Boundary terms in a cluster bound for the ionic Hubbard model on the square lattice with flux π at n = 1

Spin-½ electrons move on an infinite two-dimensional lattice with sites A, B, C and D in each cell. Each cell's bonds, with the far end's cell offset in brackets, are A–B, A–C, C–D, B–A(1,0), D–C(1,0), C–A(0,1), with t = 1; B–D, D–B(0,1), with t = −1. Each site has four bonds.

  H = −Σ_bonds t T_ij + Σ_sites [(U/2) q_i² + ε q_i],

with T_ij = Σ_σ (c†_iσ c_jσ + h.c.) and q_i = n_i − 1. Here U = 6; ε = −0.5 on A and D; ε = 0.5 on B and C. There is n = 1 electron per site, and e is the ground-state energy per site.

Take the cluster A00 B00 C00 D00 B01 C10, with sites numbered 1 to 6 in that order. Sites are named by position, so B10 is site B of cell (1,0). Which equalities between the means of equivalent operators raise its lower bound on e most, once the weights of H's own terms are optimized?

Bounds are rounded outwards (lower ones down, upper ones up). Gaps and percentages come from the printed numbers.

Averaging a ground state over the lattice's symmetries keeps its energy and gives equivalent terms equal means. The equivalent sites are A ~ D and B ~ C. Symmetries may change signs of c, so within a type a hopping on a bond of opposite t counts with a minus sign. So if a cluster operator h has the same total coefficient, for each type of term, as one cell of H − μ Σ q_i, then 4e = ⟨h⟩, which is at least the lowest level λ of h over all sectors of particle number and Sᶻ. Each bound has its own best μ, and a cluster's means refer to a mixture of the lowest states of h with the right density. The cluster has the bonds 12 13 24 34 45 46. Equal weights give
  h = −(4/3)(T_12 + T_13 + T_34 + T_46) + (4/3)(T_24 + T_45) + 3(q_1² + q_4²) + 1.5(q_2² + q_3² + q_5² + q_6²) − 0.5(q_1 + q_4) + 0.25(q_2 + q_3 + q_5 + q_6) − μ[(q_1 + q_4) + 0.5(q_2 + q_3 + q_5 + q_6)],
and e ≥ −1.2776 at μ ≈ −1.12. The largest sector has 400 states. Some of the means that should agree are (uncertified)
  q_1² 0.262, q_4² 0.325;
  q_2² 0.281, q_3² 0.281, q_5² 0.121, q_6² 0.121;
  T_12 1.213, T_13 1.213, −T_24 0.983, T_34 0.983, −T_45 0.822, T_46 0.822.
The optimized weights, at μ = −0.19, round to
  h = −0.34 T_12 − 0.34 T_13 + 2.06 T_24 − 2.06 T_34 + 1.6 T_45 − 1.6 T_46 − 0.27 q_1² + 6.27 q_4² + 2.71 q_2² + 2.71 q_3² + 0.29 q_5² + 0.29 q_6² − 0.02 q_1 − 0.6 q_4 + 0.46 q_2 + 0.46 q_3 + 0.23 q_5 + 0.23 q_6.
With 0, 1, 2, … electrons the lowest levels are about 11.24, 2.48, −2.04, −3.81, −4.264, −4.267, −4.272, −4.273, −3.82, −2.88, −0.35, 4.68, 12.76. The proved minimum gives e ≥ −4.2729/4 ≥ −1.0683. A separate certificate, not shown, has less rounded coefficients, and its own minimum over all particle numbers gives −1.0661.

Upper bounds come from trial states. Uncorrelated sites, filled at random so as to minimize just the on-site terms, have energy 0. A Hartree–Fock state (local spins up to 0.38, hardly any net spin) gives e ≤ −0.6596. Separate strips holding 7/8 of the bonds, in matrix-product states of bond dimension 120, give e ≤ −0.7034. A gap is the distance from a lower bound to −0.7034, relative to the energy 0.7034 gained over the uncorrelated sites.

If operators F and G are equivalent in the lattice, a multiple of F − G may be added to h, and the best one forces ⟨F⟩ = ⟨G⟩. The sign changes can also make a mean vanish. Such operators are left out here, although forcing them to zero may gain more than any of these relations. We write S_i for the spin at i, X_ij = Σ_σ (c†_iσ c_jσ + h.c.)(n_i,−σ − ½), Y_ij = Σ_σ (c†_iσ c_jσ + h.c.)(n_i,−σ − n_j,−σ)² and S_ij = ½ c†_i σ c_j + h.c. (σ being the Pauli matrices). For the five types of operator whose means disagree most, among simple ones on up to three orbitals, imposing just the most violated relation gives
  S_4·S_6 − S_1·S_3, with mean 0.138: e ≥ −1.0537;
  Y_13 − Y_46, with mean 0.095: e ≥ −1.0582;
  q_3² T_12 + q_6² T_24, with mean 0.066: e ≥ −1.0630;
  −q_4² T_23 − q_1² T_23, with mean 0.056: e ≥ −1.0645;
  S_6·S_35 − S_3·S_56, with mean 0.054: e ≥ −1.0639.
Each step below makes such trials and keeps the best, reoptimizing all coefficients. An arrow is a translation, and ~ another symmetry.
step | F | G | their sites | ⟨F⟩, ⟨G⟩ before | both after | lower bound | its rise as a share of the starting gap
1 | S_4·S_6 | S_1·S_3 | D00 C10 ~ A00 C00 | −0.172, −0.310 | −0.204 | −1.0537 | 3.4%
2 | S_4·S_5 | S_1·S_2 | D00 B01 ~ A00 B00 | −0.169, −0.369 | −0.198 | −1.0385 | 4.2%
3 | Y_12 | −Y_45 | A00 B00 ~ D00 B01 | 0.687, 0.602 | 0.633 | −1.0321 | 1.8%
4 | Y_13 | Y_46 | A00 C00 ~ D00 C10 | 0.679, 0.606 | 0.632 | −1.0279 | 1.2%
5 | q_4² S_5·S_6 | q_1² S_2·S_3 | D00 B01 C10 ~ A00 B00 C00 | 0.031, −0.037 | 0.010 | −1.0187 | 2.5%
6 | q_3² S_2·S_6 | q_5² S_2·S_3 | C00 B00 C10 ~ B01 B00 C00 | 0.021, −0.026 | 0.019 | −1.0165 | 0.6%
7 | −X_54 | X_21 | B01 D00 ~ B00 A00 | −0.029, −0.064 | −0.046 | −1.0155 | 0.3%
8 | X_64 | X_31 | C10 D00 ~ C00 A00 | −0.019, −0.063 | −0.040 | −1.0138 | 0.5%
9 | S_3·S_5 | S_5·S_6 | C00 B01 ~ B01 C10 | 0.123, 0.091 | 0.098 | −1.0134 | 0.1%

At step 5 the largest mismatch, 0.078 between S_5·S_6 and S_2·S_3, would have gained 0.0026, against 0.0092 for the one kept.

Optimizing the weights of H's terms imposes 13 relations and gives −1.0661. Whole families, with P_ij = c†_i↑ c†_i↓ c_j↓ c_j↑ + h.c. and R_kij = c†_k↑ c†_k↓ (c_i↓ c_j↑ + c_j↓ c_i↑) + h.c., add to that:
family | more relations | lower bound | share of that gap closed
+ q_k² S_i·S_j | 41 | −1.0248 | 11%
+ S_i·S_j | 10 | −1.0341 | 8.8%
+ Y_ij | 7 | −1.0521 | 3.9%
+ q_k² T_ij | 41 | −1.0527 | 3.7%
+ R_kij | 41 | −1.0572 | 2.5%
+ S_k·S_ij | 41 | −1.0576 | 2.3%
+ X_ij | 15 | −1.0590 | 2.0%
+ q_k T_ij | 41 | −1.0597 | 1.8%
+ P_ij | 10 | −1.0599 | 1.7%
+ q_i q_j² | 23 | −1.0621 | 1.1%
+ q_i² q_j² | 10 | −1.0623 | 1.0%
+ q_i q_j | 10 | −1.0630 | 0.9%
+ q_k S_i·S_j | 41 | −1.0637 | 0.7%
+ the families on up to two orbitals together | 87 | −1.0175 | 13%
The first eight families' largest mismatches at the optimized weights are q_5² S_3·S_4 0.003 against q_2² S_1·S_3 −0.047; S_4·S_5 −0.172 against S_1·S_2 −0.310; Y_12 0.699 against −Y_45 0.604; q_2² T_13 0.172 against q_5² T_34 0.106; R_523 0.049 against R_235 0.021; S_6·S_35 0.047 against S_2·S_56 −0.007; X_12 0.078 against −X_45 0.032; q_6 T_23 0.051 against q_2 T_35 0.020.
The families q_k q_i q_j and T_ij, with 14 relations in all, gain next to nothing alone and have no row.

Result: −1.0134 ≤ e ≤ −0.7034, a gap of 44%. The lower bound comes from step 9, by a separate certificate that is not shown. The best mean-field energy found, −0.6596, is too high by 0.0438 to 0.3538.